Ground-state conditions that use the Hamiltonian: 10 electrons in 7 orbitals of the cation FC1[CH+]OO1 with its F–C2 bond stretched to 2.15 Å

The cation C₂H₂FO₂⁺ (SMILES FC1[CH+]OO1, with its heavy atoms numbered from the left), with its F–C2 bond stretched from 1.30 to 2.15 Å. Bond lengths in Å: C2–C3 1.50. We keep 10 electrons in 7 localized RHF/6-31G orbitals, and freeze the other 28. Filled in the mean field: 1 = s(F), 2 = σ(C2–C3), 3 = p(F), 4 = p′(F), 5 = σ(F–C2). Empty: 6 = σ*(F–C2), 7 = σ*(C2–C3).

H = Σ h_pq E_pq + ½ Σ (pq|rs)(E_pq E_rs − δ_qr E_ps), where E_pq = a_p†a_q + b_p†b_q, and a and b annihilate up and down electrons. Our bounds are for this finite model, defined by these rounded integrals, with h_pq = h_qp, (pq|rs) = (qp|rs) = (rs|pq) and all others zero. Repulsion integrals under 8 were replaced by their mean field. All energies are in millihartree.
h11 = −7274, h22 = −3745, h33 = −6482, h44 = −6480, h55 = −5266, h66 = −4830, h77 = −2793, h12 = −2, h15 = −213, h16 = −71, h17 = −8, h23 = −8, h24 = −1, h25 = −45, h26 = 136, h27 = −264, h37 = 101, h45 = −1, h56 = −1318, h57 = 77, h67 = 139
(11|11) = 916, (11|22) = 201, (11|33) = 881, (11|44) = 881, (11|55) = 590, (11|66) = 540, (11|77) = 204, (22|22) = 715, (22|33) = 203, (22|44) = 203, (22|55) = 320, (22|66) = 368, (22|77) = 640, (33|33) = 920, (33|44) = 829, (33|55) = 570, (33|66) = 521, (33|77) = 207, (44|44) = 920, (44|55) = 570, (44|66) = 521, (44|77) = 206, (55|55) = 546, (55|66) = 530, (55|77) = 326, (66|66) = 554, (66|77) = 381, (77|77) = 622
(13|13) = 177, (14|14) = 177, (15|15) = 87, (16|16) = 77, (25|25) = 15, (26|26) = 19, (27|27) = 158, (34|34) = 46, (35|35) = 26, (36|36) = 21, (45|45) = 26, (46|46) = 21, (56|56) = 218, (57|57) = 14, (67|67) = 22
(11|15) = −15, (11|16) = −21, (11|17) = 8, (11|26) = −20, (11|27) = 26, (11|37) = −21, (11|56) = 279, (11|57) = −20, (11|67) = −16, (22|15) = 10, (22|16) = 22, (22|26) = 13, (22|27) = −9, (22|56) = −118, (22|57) = 31, (33|15) = 11, (33|26) = −19, (33|27) = 26, (33|37) = −22, (33|56) = 256, (33|57) = −19, (33|67) = −15, (44|15) = 11, (44|26) = −19, (44|27) = 26, (44|37) = −19, (44|56) = 256, (44|57) = −18, (44|67) = −15, (55|15) = 35, (55|16) = 32, (55|25) = 14, (55|26) = −22, (55|27) = 59, (55|56) = 82, (55|57) = −8, (55|67) = −8, (66|15) = 23, (66|16) = 29, (66|25) = 14, (66|26) = −18, (66|27) = 87, (66|56) = 25, (77|15) = 10, (77|16) = 23, (77|26) = 11, (77|56) = −123, (77|57) = 23
(13|35) = 13, (13|36) = 8, (14|45) = 13, (14|46) = 8, (15|16) = 81, (16|56) = −9, (25|26) = −16, (25|27) = 17, (25|56) = −11, (25|67) = −13, (26|27) = −9, (26|57) = −10, (26|67) = 17, (27|56) = −43, (27|67) = 8, (35|36) = 22, (37|56) = −10, (45|46) = 22, (56|57) = −12, (56|67) = −11, (57|67) = −15

We want to raise a lower bound on the energy E of the lowest singlet by using that it is an eigenstate, and not just any state. The variational 2-RDM (two-electron reduced density matrix) lower bound, or bootstrap, is a semidefinite program. Its unknowns are the one- and two-body moments (expectation values), and it minimizes ⟨H⟩ under conditions that the true state meets. The moments that it finds, the minimizer, need not be those of any state. They can be taken real, and averaged over spin rotations. They obey the sum rules ⟨N⟩ = 10, ⟨E_pq N⟩ = 10⟨E_pq⟩ and ⟨S²⟩ = 0, with ⟨b_p†a_q S₊⟩ = 0 since S₊ = Σ a_p†b_p annihilates a singlet. The usual conditions are ⟨O†O⟩ ≥ 0 for every O that removes two electrons (the P condition), adds two (Q) or moves one (G), and each splits into a singlet and a triplet block by the spin of O. We first tried the removal, attachment and spin-flip conditions below on top of P, Q and G, with thresholds just under the exact ones, but together they closed under 1% of the gap. So, to give them more to do, we start with G alone. At each step we try further conditions, going on to larger ones, up to a limit, if none gains much. We shortlist them by their results, and from that list keep the cheapest that gains at least half as much as the best.

For orbital 1, say, α1 = a1†a1, β1 = b1†b1, α1′ = 1 − α1, n1 = E11, m1 = 2 − n1, S1 is its spin, and z1, s1 and d1 project on zero, single and double occupation. A configuration lists the number of electrons in each orbital. The upper bound comes from a trial state, here the lowest singlet eigenvector, at −34698.761. Its main configurations, with their weights rounded down, are 2222200 84.9%, 2222020 13.0%, 2022202 0.58%, 2222110 0.45%, 1222120 0.38%, 2222011 0.17%. Numbers are computed in floating point unless they are called proved. Proved bounds are rounded outwards. Unproved energies and gains can be off by 1 in their last digit, as we round them so that they add up. Working uses the printed numbers, an expectation value given without working uses the unrounded moments, and a 0 may be a small number rounded.

If O takes the state into sectors whose energies are all at least E + Δ, then ⟨O†[H, O]⟩ ≥ Δ⟨O†O⟩. With O a combination of single annihilators (removal) or creators (attachment), this is a matrix condition on the two-body moments, as in the extended Koopmans theorem. For spin flips, O is a combination of the a_p†b_q, and we add the same inequality for O†, which cancels the three-body terms.

We need proved thresholds Δ. The trial state proves E ≤ −34698.760, and P, Q and G prove these bounds on the neighbouring sectors, all rounded outwards.
Removing an electron gives a doublet, at least −33966.522. So removal energies are at least −33966.522 − (−34698.760) ≥ 732.
Adding an electron gives a doublet, at least −34857.428. So attachment energies are at least −34857.428 − (−34698.760) ≥ −159.
Flipping a spin gives a triplet, at least −34632.951. So spin-flip energies are at least −34632.951 − (−34698.760) ≥ 65.

Step 1. G alone gives −34734.852, which leaves a gap of 36.091. We show a few of the moments, rounded, in units of 10⁻³. We mostly pick ones that differ a lot from the trial state's, or that a test below depends on.
moment | meaning | trial state | minimizer
m4 | holes in p′(F) | 0 | 115
n6 | electrons in σ*(F–C2) | 281 | 543
z3 | p(F) empty | 0 | 17
m3m4 | holes in p(F) times holes in p′(F) | 0 | −103
E65 | an electron from σ(F–C2) to σ*(F–C2) | −52 | 28
E43² | a pair from p(F) to p′(F) | 0 | −166
E61² | a pair from s(F) to σ*(F–C2) | −39 | −203
Against the trial state, the minimizer changes the terms of H that move no electrons by +69.77. Among the others, it saves most on moving an electron from σ(F–C2) to σ*(F–C2) (−37.47), then a pair from s(F) to σ*(F–C2) (−12.61).

The largest Δ at which each condition holds in the trial state is 810 for removal, −145 for attachment and 69 for spin flips, and in the minimizer 788, −113 and −69. That leaves out the eigenvectors of the right-hand side's matrix with eigenvalues under 0.0001.

At each step we search separately for broken removal, attachment and spin-flip inequalities, and reserve up to two numbered tests for them in this step, and up to one in each later step, even if other kinds of test promise more. To find the other numbered tests, we scan thousands of simple inequalities at the minimizer, and pick a few that it breaks, favouring short ones with a large estimated gain.

(1) This tests the energy of flipping a spin in p(F) and p′(F), with O = a3†b4 + a4†b3. We write out the commutator's largest terms, with the moments as plain numbers, and add the others last.
⟨[O†, [H, O]]⟩ = ⟨182 E43² + 91 m3m4 − 182 z4 − 182 z3 − (176/3) E64E45 − (176/3) E63E35 + 56 S4·S6 + …⟩ = 182(−0.1657) + 91(−0.1035) − 182(0.0181) − 182(0.0174) − (176/3)(−0.0474) − (176/3)(−0.0471) + 56(−0.0388) + (−3.15) ≈ −45.82
⟨O†O + OO†⟩ = ⟨m3 + m4 − m3m4 + (4/3) S3·S4 − 2 E43²⟩ = 0.663
With Δ = 65, ⟨[O†, [H, O]]⟩ − Δ⟨O†O + OO†⟩ = −45.82 − 65(0.663) = −88.915, which is impossible. The trial state gives 0.1.

(2) X = m3 + m4, or 4 less the electrons in p(F) and p′(F), takes integer values, so X² ≥ X.
⟨X⟩ = ⟨m3 + m4⟩ = 113 + 115 = 228
⟨X²⟩ = ⟨m3 + m4 + 2 z3 + 2 z4 + 2 m3m4⟩ = 113 + 115 + 2(17) + 2(18) + 2(−103) = 92
⟨½X(X − 1)⟩ = ½(92) − ½(228) = −68, which is impossible. The trial state gives 0.3.

Erdahl's T1 condition is ⟨O†O + OO†⟩ ≥ 0 for any sum O of products of three annihilators. The three-body terms cancel. T2 is like T1, but for products of a creator followed by two annihilators. T2′ extends T2 by letting each of its two squares add its own single annihilators, on any of the same orbitals, to O. Three sets in braces give the orbitals for each of O's three factors.
A condition's cost is its number of Lagrange multipliers: one for an equation or inequality, and r(r + 1)/2 for each spin block with r rows, which makes 3724 for P, Q and G. Its least eigenvalue is that of its matrix at the current minimizer, in the moments' units, with a row for each distinct product of operators. Its gain is the rise in the bound when we add it and solve again.
To search for good orbitals for a type of condition, we estimate the gains of many choices, solve with up to three of the most promising, and list the best. Other candidates may just take the orbitals of a numbered test. In all we solve with 14 conditions, and list 12.
condition | cost | least eigenvalue | gain
(1) alone | 1 | – | 1.413
(2) alone | 1 | – | 2.723
(2) for every choice of orbitals | 21 | – | 2.723
attachment energies ≥ −159 | 28 | – | 0.000
removal energies ≥ 732 | 28 | – | 0.000
T2′ on {2}†{3}{4} | 37 | −16 | 1.027
T1 on {1,5,6}{1,5,6}{5,6,7} | 163 | −74 | 10.201
triplet Q | 231 | −26 | 7.870
triplet P | 231 | −0.11 | 0.002
singlet P | 406 | −39 | 1.484
singlet Q | 406 | −216 | 32.660
spin-flip energies ≥ 65 | 1225 | – | 17.630
We keep singlet Q, and the gap falls to 3.431.

Step 2. The unit is now 10⁻⁴.
moment | meaning | trial state | minimizer
m2n6 | holes in σ(C2–C3) times electrons in σ*(F–C2) | 62 | 159
m3m4 | holes in p(F) times holes in p′(F) | 0 | −14
n6n7 | electrons in σ*(F–C2) times electrons in σ*(C2–C3) | 77 | 178
E72² | a pair from σ(C2–C3) to σ*(C2–C3) | −1644 | −1784
E75E76 | electrons from σ(F–C2) to σ*(C2–C3) and from σ*(F–C2) to σ*(C2–C3) | 5 | 199

(3) An odd number of electrons in s(F), p(F) and p′(F) leaves a net spin. With Y = m1 + m3 + m4 − 1 and T = S1 + S3 + S4, Y + 2Tz is odd, so its square is at least 1, and averaging over rotations gives 3Y² + 4T² ≥ 3.
⟨Y²⟩ = ⟨1 − m1 − m3 − m4 + 2 z1 + 2 z3 + 2 z4 + 2 m1m3 + 2 m1m4 + 2 m3m4⟩ = 10000 − 55 − 32 − 12 + 2(4) + 2(5) + 2(5) + 2(−2) + 2(2) + 2(−14) = 9901
⟨T²⟩ = ⟨¾ s1 + ¾ s3 + ¾ s4 + 2 S1·S3 + 2 S1·S4 + 2 S3·S4⟩ = ¾(46) + ¾(22) + ¾(3) + 2(−1) + 2(0) + 2(−4) ≈ 43
⟨3Y² + 4T² − 3⟩ = 3(9901) + 4(43) − 30000 = −125, which is impossible. The trial state gives 0.1.

(4) This tests the amplitude for moving a pair from σ(C2–C3) to σ*(C2–C3) with the P operators u = a7b7, v = a5b6 and w = a2b2.
⟨u†u⟩ = ⟨α7β7⟩ = ⟨d7⟩ = 85
⟨v†v⟩ = ⟨α5β6⟩ = ⟨½ n6 − ¼ m5n6 − ⅓ S5·S6⟩ = ½(2849) − ¼(5470) − ⅓(−40) ≈ 70
⟨w†w⟩ = ⟨α2β2⟩ = ⟨1 − m2 + z2⟩ = 10000 − 182 + 88 = 9906
⟨u†v⟩ = ⟨a7†b7†b6a5⟩ = ⟨½ E75E76⟩ = ½(199) = 99.5
⟨u†w⟩ = ⟨a7†b7†b2a2⟩ = ⟨½ E72²⟩ = ½(−1784) = −892
⟨v†w⟩ = ⟨a5†b6†b2a2⟩ = ⟨½ E52E62⟩ = ½(−45) = −22.5
For O = 10u − 7v + w, ⟨O†O⟩ = 100(85) + 49(70) + 9906 − 140(99.5) + 20(−892) − 14(−22.5) = −9619, which is impossible. The trial state gives 2978. Mixing in 9619/12597 ≈ 76% of the trial state would repair it, so alone it can close at most that much of the gap.

We can ask that a few orbitals have a positive reduced density matrix, with only the electron numbers and spins that the other orbitals can complete. Its higher moments are new unknowns, shared with any other condition on those orbitals. The stability condition is ⟨[O†, [H, O]]⟩ ≥ 0 for every combination O of the E_pq, which keeps N and S and so can't lower the energy. A density matrix has a row for each allowed state. Higher moments are chosen to make the least eigenvalue as large as possible, even where kept conditions share them.
We solve with 14 conditions, and list 12.
condition | cost | least eigenvalue | gain
(4) alone | 1 | – | 0.144
(3) alone | 1 | – | 0.049
removal energies ≥ 732 | 28 | – | 0.000
attachment energies ≥ −159 | 28 | – | 0.000
T1 on {2}{5,6,7}{5,6,7} | 51 | −209 | 1.228
density matrix of {1,3,4} | 91 | −0.89 | 0.051
T2′ on {2,7}†{5,6}{5,6} | 139 | −165 | 0.845
triplet Q | 231 | −17 | 0.440
triplet P | 231 | 1.9 | 0.000
singlet P | 406 | −231 | 1.161
stability condition | 1225 | – | 0.000
spin-flip energies ≥ 65 | 1225 | – | 0.075
The last addition has cut the gain of spin-flip energies ≥ 65 from 17.630 to 0.075. We keep T1 on {2}{5,6,7}{5,6,7}, and the gap falls to 2.203.

Step 3.
moment | meaning | trial state | minimizer
m4 | holes in p′(F) | 3 | 13
m2n6 | holes in σ(C2–C3) times electrons in σ*(F–C2) | 62 | 137
n6n7 | electrons in σ*(F–C2) times electrons in σ*(C2–C3) | 77 | 151
S3·S4 | spin correlation of p(F) and p′(F) | 0 | −4
E72² | a pair from σ(C2–C3) to σ*(C2–C3) | −1644 | −1741

(5) This tests the energy of flipping a spin in p′(F), with O = a4†b4.
⟨[O†, [H, O]]⟩ = ⟨(368/3) S3·S4 + 472 S1·S4 − (176/3) E64E45 + (88/3) E65m4 − (104/3) E54E41 + (208/3) S4·S5 + (52/3) E51m4 + …⟩ = (368/3)(−0.0004) + 472(0) − (176/3)(−0.0001) + (88/3)(0.0002) − (104/3)(0.0002) + (208/3)(0.0001) + (52/3)(0.0002) + 0 ≈ −0.03
⟨O†O + OO†⟩ = ⟨m4 − 2 z4⟩ = 0.0005
With Δ = 65, ⟨[O†, [H, O]]⟩ − Δ⟨O†O + OO†⟩ = −0.03 − 65(0.0005) ≈ −0.06, which is impossible. The trial state gives 0.

(6) This tests the amplitude for moving two electrons from σ(C2–C3) and σ*(F–C2) to σ(F–C2) and σ*(C2–C3) with the T2′ operators u = E67a2, v = E52a2, w = a2E26 and x = n6a2, writing (u,v) for ⟨u†v + vu†⟩.
(u,u) = ⟨n7 + ½ m2n6 − ½ m2n7 − ½ n6n7 − 2 S6·S7⟩ = 198 + ½(137) − ½(346) − ½(151) − 2(−12) = 42
(v,v) = ⟨½ m5 + z2 − ½ m2m5⟩ = ½(2748) + 83 − ½(123) = 1395.5
(w,w) = ⟨m2 − z2 − 2 S2·S6⟩ = 178 − 83 − 2(0) = 95
(x,x) = ⟨n6 + 2 d6⟩ = 2818 + 2(1370) = 5558
(u,v) = ⟨½ E52E76⟩ = ½(504) = 252
(u,w) = ⟨E62E67⟩ = −19
(u,x) = ⟨E76 + n6E76 − ½ E76m2⟩ = −221 + (−209) − ½(−7) = −426.5
(v,w) = ⟨½ E52E62⟩ = ½(−26) = −13
(v,x) = ⟨½ E52n6⟩ = ½(6) = 3
(w,x) = ⟨E62n6 + ½ E62m2⟩ = −8 + ½(−2) = −9
For O = 14u − 2v + 2w + x, (O,O) = 196(42) + 4(1395.5) + 4(95) + 5558 − 56(252) + 56(−19) + 28(−426.5) − 8(−13) − 4(3) + 4(−9) = −7310, which is impossible. The trial state gives 3784. So alone it can close at most 7310/11094 ≈ 66% of the gap.

condition | cost | least eigenvalue | gain
(6) alone | 1 | – | 0.388
(5) alone | 1 | – | 0.055
(6) with any coefficients | 10 | −37 | 0.421
removal energies ≥ 732 | 28 | – | 0.000
attachment energies ≥ −159 | 28 | – | 0.000
T2′ on {3}†{2}{7} | 37 | −0.35 | 0.001
T1 on {7}{5,6}{2,5,7} | 51 | −26 | 0.640
triplet Q | 231 | −19 | 0.480
triplet P | 231 | −8.5 | 0.061
singlet P | 406 | −16 | 0.123
spin-flip energies ≥ 65 | 1225 | – | 0.123
The last addition has raised the gain of triplet P from 0.000 to 0.061. We keep (6) alone, and the gap falls to 1.815.

Step 4.
moment | meaning | trial state | minimizer
m1m3 | holes in s(F) times holes in p(F) | 0 | −2
m2n6 | holes in σ(C2–C3) times electrons in σ*(F–C2) | 62 | 164
m3m4 | holes in p(F) times holes in p′(F) | 0 | −20
n6n7 | electrons in σ*(F–C2) times electrons in σ*(C2–C3) | 77 | 173
E62E75 | electrons from σ(C2–C3) to σ*(F–C2) and from σ(F–C2) to σ*(C2–C3) | 221 | 411
Against the trial state, the minimizer changes the terms of H that move no electrons by +1.69. Among the others, it saves most on moving two electrons from σ(C2–C3) and σ(F–C2) to σ*(F–C2) and σ*(C2–C3) (−1.50), then two electrons from p(F) and σ(F–C2) to σ*(F–C2) and σ*(C2–C3) (−0.88), then a pair from σ(C2–C3) to σ*(F–C2) (−0.62).

(7) An odd number of electrons in s(F), p(F) and p′(F) leaves a net spin. With Y = m1 + m3 + m4 − 1 and T = S1 + S3 − S4, Y + 2Tz is odd, so 3Y² + 4T² ≥ 3.
⟨Y²⟩ = ⟨1 − m1 − m3 − m4 + 2 z1 + 2 z3 + 2 z4 + 2 m1m3 + 2 m1m4 + 2 m3m4⟩ = 10000 − 55 − 28 − 17 + 2(5) + 2(3) + 2(4) + 2(−2) + 2(1) + 2(−20) = 9882
⟨T²⟩ = ⟨¾ s1 + ¾ s3 + ¾ s4 + 2 S1·S3 − 2 S1·S4 − 2 S3·S4⟩ = ¾(46) + ¾(22) + ¾(10) + 2(−1) − 2(0) − 2(−5) = 66.5
⟨3Y² + 4T² − 3⟩ = 3(9882) + 4(66.5) − 30000 = −88, which is impossible. The trial state gives 0.1.

We solve with 12 conditions, and list 11.
condition | cost | least eigenvalue | gain
(7) alone | 1 | – | 0.139
removal energies ≥ 732 | 28 | – | 0.000
attachment energies ≥ −159 | 28 | – | 0.000
T1 on {7}{5,6}{2,5,7} | 51 | −11 | 0.291
(7) for every choice of orbitals | 105 | – | 0.216
T1 on {2,7}{6,7}{2,5,6} | 130 | −23 | 0.698
T2′ on {2,6,7}†{6}{5,6} | 159 | −6.7 | 0.027
triplet Q | 231 | −22 | 0.453
triplet P | 231 | −8.7 | 0.040
singlet P | 406 | −11 | 0.053
spin-flip energies ≥ 65 | 1225 | – | 0.198
The last addition has raised the gain of spin-flip energies ≥ 65 from 0.123 to 0.198. We keep T1 on {2,7}{6,7}{2,5,6}, and the gap falls to 1.117.

Step 5.
moment | meaning | trial state | minimizer
m3 | holes in p(F) | 4 | 28
m1m3 | holes in s(F) times holes in p(F) | 0 | −1
m2n6 | holes in σ(C2–C3) times electrons in σ*(F–C2) | 62 | 123
m3m4 | holes in p(F) times holes in p′(F) | 0 | −15
E73E65 | electrons from p(F) to σ*(C2–C3) and from σ(F–C2) to σ*(F–C2) | 181 | 671

(8) An odd number of electrons in s(F), p(F) and p′(F) leaves a net spin. With Y = m1 + m3 + m4 − 1 and T = S1 − S3 + S4, Y + 2Tz is odd, so 3Y² + 4T² ≥ 3.
⟨Y²⟩ = ⟨1 − m1 − m3 − m4 + 2 z1 + 2 z3 + 2 z4 + 2 m1m3 + 2 m1m4 + 2 m3m4⟩ = 10000 − 55 − 28 − 13 + 2(4) + 2(3) + 2(3) + 2(−1) + 2(1) + 2(−15) = 9894
⟨T²⟩ = ⟨¾ s1 + ¾ s3 + ¾ s4 − 2 S1·S3 + 2 S1·S4 − 2 S3·S4⟩ = ¾(46) + ¾(23) + ¾(7) − 2(0) + 2(0) − 2(−4) = 65
⟨3Y² + 4T² − 3⟩ = 3(9894) + 4(65) − 30000 = −58, which is impossible. The trial state gives 0.1.

(9) This tests the spins and occupations of p(F) and p′(F) with the Q operators u = a3†b4† and v = b3†a4†.
⟨u†u⟩ = ⟨α3′β4′⟩ = ⟨¼ m3m4 − ⅓ S3·S4⟩ = ¼(−15) − ⅓(−4) ≈ −2.4, which is already impossible
⟨v†v⟩ = ⟨β3′α4′⟩ = ⟨¼ m3m4 − ⅓ S3·S4⟩ = ¼(−15) − ⅓(−4) ≈ −2.4, which is already impossible
⟨u†v⟩ = ⟨−a3†b4†b3a4⟩ = ⟨⅔ S3·S4⟩ = ⅔(−4) ≈ −2.7
For O = u + v, ⟨O†O⟩ = −2.4 + (−2.4) + 2(−2.7) = −10.2, which is impossible. The trial state gives 0.

Braces limit O to some orbitals. Doublet or quartet limits O to that spin.
We solve with 22 conditions, and list 13. From a long list like this one we also drop some at random, but never the best of all.
condition | cost | least eigenvalue | gain
(9) alone | 1 | – | 0.113
(8) alone | 1 | – | 0.068
density matrix of {3,4} | 15 | −1.3 | 0.113
removal energies ≥ 732 | 28 | – | 0.000
attachment energies ≥ −159 | 28 | – | 0.000
density matrix of {1,3,4} | 91 | −0.90 | 0.118
T1 on {2,5,6,7} | 220 | −15 | 0.259
triplet Q | 231 | −7.7 | 0.309
triplet P | 231 | 2.6 | 0.000
quartet T2 on {2,5,6,7} | 300 | −21 | 0.216
singlet P | 406 | −13 | 0.088
T1 on {2,6}{2,5,7}{2,3,6,7} | 423 | −16 | 0.432
spin-flip energies ≥ 65 | 1225 | – | 0.106
The last addition has raised the gain of singlet P from 0.053 to 0.088. We keep T1 on {2,5,6,7}, and the gap falls to 0.858.

How much does the threshold matter? The least spin-flip energy, from the sectors' lowest eigenvalues, is 68.1. We impose the spin-flip condition with several thresholds, valid or not.
Δ | bound at the start | with our other additions
−35 | −34732.990 | −34699.619
65 | −34717.222 | −34699.526
73 | −34715.173 | −34699.420
118 | −34672.864 | over 100 above the trial state
168 | over 100 above the trial state | over 100 above the trial state
From Δ = 118 on, a result lies above the trial state's −34698.761. So a threshold that is only guessed can give a false bound.

Our five additions cost 808. Leaving out each addition in turn would lose 26.971, 0.000, 0.000, 0.000 and 0.259. So T1 on {2,7}{6,7}{2,5,6}, for one, could now be dropped. For comparison, P, Q and G leave 1.576 alone, or 0.004 with all of T2′.

For the conditions that we kept, the Lagrange multipliers write H as a constant plus terms with nonnegative expectation values (a sum-of-squares certificate, too long to print). Rounding them and the trial state, checking in exact arithmetic and rounding the result outwards proves −34699.620 ≤ E ≤ −34698.760.
Evaluating the certificate in the trial state shows where the remaining gap is, rounded so as to add up: 0.562 in G, 0.154 in singlet Q, 0.005 in T1 on {2,7}{6,7}{2,5,6} and 0.137 in T1 on {2,5,6,7}. The other conditions have under 0.001 each.